Exactly solvable pieces for the mixed-spin (1, 1/2) Heisenberg model on a modulated square lattice, J = (−1/3, 1/2, 1, 1/2)

Spins 1 (A and C sites) and 1/2 (B and D sites) sit on an infinite square lattice with a periodic pattern of couplings. Its 2D cell has eight sites (A1, A2, B1, B2, C1, C2, D1, D2), and B2(0,−1) is B2 shifted by (0,−1) cells. Each cell's 16 bonds form four symmetry classes:
class 1, J₁ = −1/3: A1–B1, A1–B2(0,−1), A2–B1, A2–B2 (making chains)
class 2, J₂ = 1/2: C1–D1, C1–D2(−1,−1), C2–D1(1,0), C2–D2 (making chains)
class 3, J₃ = 1: B1–D1, B1–D2(−1,0), B2–D1(1,1), B2–D2 (making chains)
class 4, J₄ = 1/2: A1–C1, A1–C2, A2–C1(0,1), A2–C2 (making chains)
H = Σ J Sᵢ·Sⱼ counts each bond once, with ħ = 1. Bound the ground-state energy per site, e.

Decimal bounds are rounded outwards (lower ones down, upper ones up). Gaps and percentages come from the printed numbers.

Let cₖ be the mean of ⟨S·S⟩ over class k. The classes have 1/2, 1/2, 1/2 and 1/2 bonds per site, so e = −(1/6)c₁ + (1/4)c₂ + (1/2)c₃ + (1/4)c₄. An operator inequality on a small piece, averaged over its symmetry copies, constrains c₁, c₂, c₃ and c₄ in any state. Minimizing e under such constraints gives a lower bound. A piece's sites are numbered as listed, and a sum of spins shares its letter with its quantum number.

Single bonds allow −1 ≤ c₁, c₂ ≤ 1/2 for spins 1/2 and 1, −3/4 ≤ c₃ ≤ 1/4 for spins 1/2 and 1/2 and −2 ≤ c₄ ≤ 1 for spins 1 and 1, so e ≥ −29/24, with the optimum c = (1/2, −1, −3/4, −2).

Stars.
(a) On the two-arm star {B1, D1, D2(−1,0)}, K = S₂+S₃ and T = S₁+K give S₁·K = (1/2)T(T+1) − (1/2)K(K+1) − 3/8, with minimum −1 at (K, T) = (1, 1/2) (next 0 at (0, 1/2), then 1/2 at (1, 3/2)). Its two bonds of class 3 give 2c₃ ≥ −1, which the last optimum's −3/2 violates.
(b) On the three-arm star {C1, D1, A1, A2(0,−1)}, K = S₂+S₃+S₄ and T = S₁+K give S₁·K = (1/2)T(T+1) − (1/2)K(K+1) − 1, with minimum −7/2 at (K, T) = (5/2, 3/2) (next −5/2 at (3/2, 1/2)). Its bonds 1–2 (class 2) and 1–3, 1–4 (class 4) give c₂ + 2c₄ ≥ −7/2, which the last optimum's −5 violates.
(c) On the three-arm star {D1, B1, B2(−1,−1), C1}, K = S₂+S₃+S₄ and T = S₁+K give S₁·K = (1/2)T(T+1) − (1/2)K(K+1) − 3/8, with minimum −3/2 at (K, T) = (2, 3/2) (next −1 at (1, 1/2), then 0 at (0, 1/2)). Its bonds 1–4 (class 2) and 1–2, 1–3 (class 3) give c₂ + 2c₃ ≥ −3/2, which the last optimum's −5/2 violates.
By c₁ ≤ 1/2, (a), (b) and (c), e = (1/6)(−c₁) + (1/8)(2c₃) + (1/8)(c₂ + 2c₄) + (1/8)(c₂ + 2c₃) ≥ −1/12 − 1/8 − 7/16 − 3/16 = −5/6, now at c = (1/2, −1/2, −1/2, −3/2).

Complete multipartite pieces.
(d) On the square {D1, D2(−1,0), B1, C2(−1,0)} (opposite corners first), K = S₁+S₂, L = S₃+S₄ and T = K+L give K·L = (1/2)T(T+1) − (1/2)L(L+1) − (1/2)K(K+1), with minimum −5/2 at (K, L, T) = (1, 3/2, 1/2) (next −1 at (1, 1/2, 1/2) and (1, 3/2, 3/2)). Its bonds 1–4, 2–4 (class 2) and 1–3, 2–3 (class 3) give 2c₂ + 2c₃ ≥ −5/2, which the last optimum's −2 satisfies.
They gain nothing, as c = (1/2, −1/2, −1/2, −3/2) still satisfies all 3 inequalities kept for these pieces. The others are 2c₁ + 2c₄ ≥ −9/2, from equal weights on the square {B1, C2, A1, A2} (opposite corners first); and c₁ + c₂ + c₃ + c₄ ≥ −15/4, from equal weights on the square {B1, C1, D1, A1} (opposite corners first).

Trial states give upper bounds.
Point the spins in a plane, with A1 at 0°, A2 at 0°, B1 at 75°, B2 at 75°, C1 at 165°, C2 at 165°, D1 at 300°, D2 at 300° in every cell. Then c₁ = (1/2)cos 75°, c₂ = (1/2)cos 135°, c₃ = (1/4)cos 135° and c₄ = cos 165°, so e ≤ −0.4398.
Put B1, B2, C1 and C2 down and A1, A2, D1 and D2 up in every cell. Then 4 of 4, 4 of 4, 4 of 4 and 4 of 4 bonds are antiparallel, so c = (−1/2, −1/2, −1/4, −1) and e ≤ −5/12 < −0.4166.
On each antiparallel bond of class 2, 3 or 4, with i up and j down, now apply exp(−2iθ SˣᵢSʸⱼ), and write s = sin θ, u = cos θ. These gates commute, and a partner of spin S shortens a site's mean spin by u^(2S). Summing 2S over a site's partners gives m = 4 (A1, A2), 2 (B1, B2) and 6 (C1, C2, D1, D2). With g = uᵐ⁻¹, a gated bond's ⟨S·S⟩ is multiplied by gᵢgⱼ + s(gᵢ + gⱼ), and any other's by u^(2S) for each partner that its ends don't share:
  c₁ = −(1/2)u⁶
  c₂ = −(1/2)u¹⁰ − su⁵
  c₃ = −(1/4)u⁶ − (1/4)su − (1/4)su⁵
  c₄ = −u⁸ − su³ − su⁵
At s = 0.24, c ≈ (−0.4185, −0.5786, −0.3192, −1.2152) and e ≤ −0.5383.
Or isolate the bonds {A1, C1} and {A2, C2} and the bonds {B1, D1} and {B2, D2}, repeated in every cell. Rotation-averaged ground states make all other bonds vanish. So e ≤ (−2 × 1 − 2 × 3/4)/8 = −7/16 = −0.4375.

Each row keeps the pieces above it, except in the last column. Gaps run from the exact fractions above to the −0.5383 of the gated state, relative to its magnitude.
pieces added | inequalities kept for these pieces (the strongest for each left side) | e ≥ | gap | e ≥ from these and single bonds
single bonds | 8 | −1.2084 | 124% | −1.2084
stars | 16 | −0.8334 | 55% | −0.8334
complete multipartite pieces | 3 | −0.8334 | 55% | −1.0834
The last column also rests on:
  for complete multipartite pieces, e = (1/6)(−c₁) + (1/4)c₃ + (1/4)c₄ + (1/8)(2c₂ + 2c₃) ≥ −1/12 − 3/16 − 1/2 − 5/16 = −13/12
Of the inequalities kept in all rows together, 13 aren't printed above, as no bound in the table needs them.

So −0.8334 ≤ e ≤ −0.5383. The gated state leaves slack 0.9185 in c₁ ≤ 1/2, 0.3616 in (a), 0.4910 in (b) and 0.2830 in (c). Multiplied by 1/6, 1/8, 1/8 and 1/8, that is 52%, 15%, 21% and 12% of the gap of 0.2951. With e ≤ −0.5383, single bonds and the lettered inequalities force −0.500 ≤ c₃ ≤ 0.216; c₄ ≤ −0.319.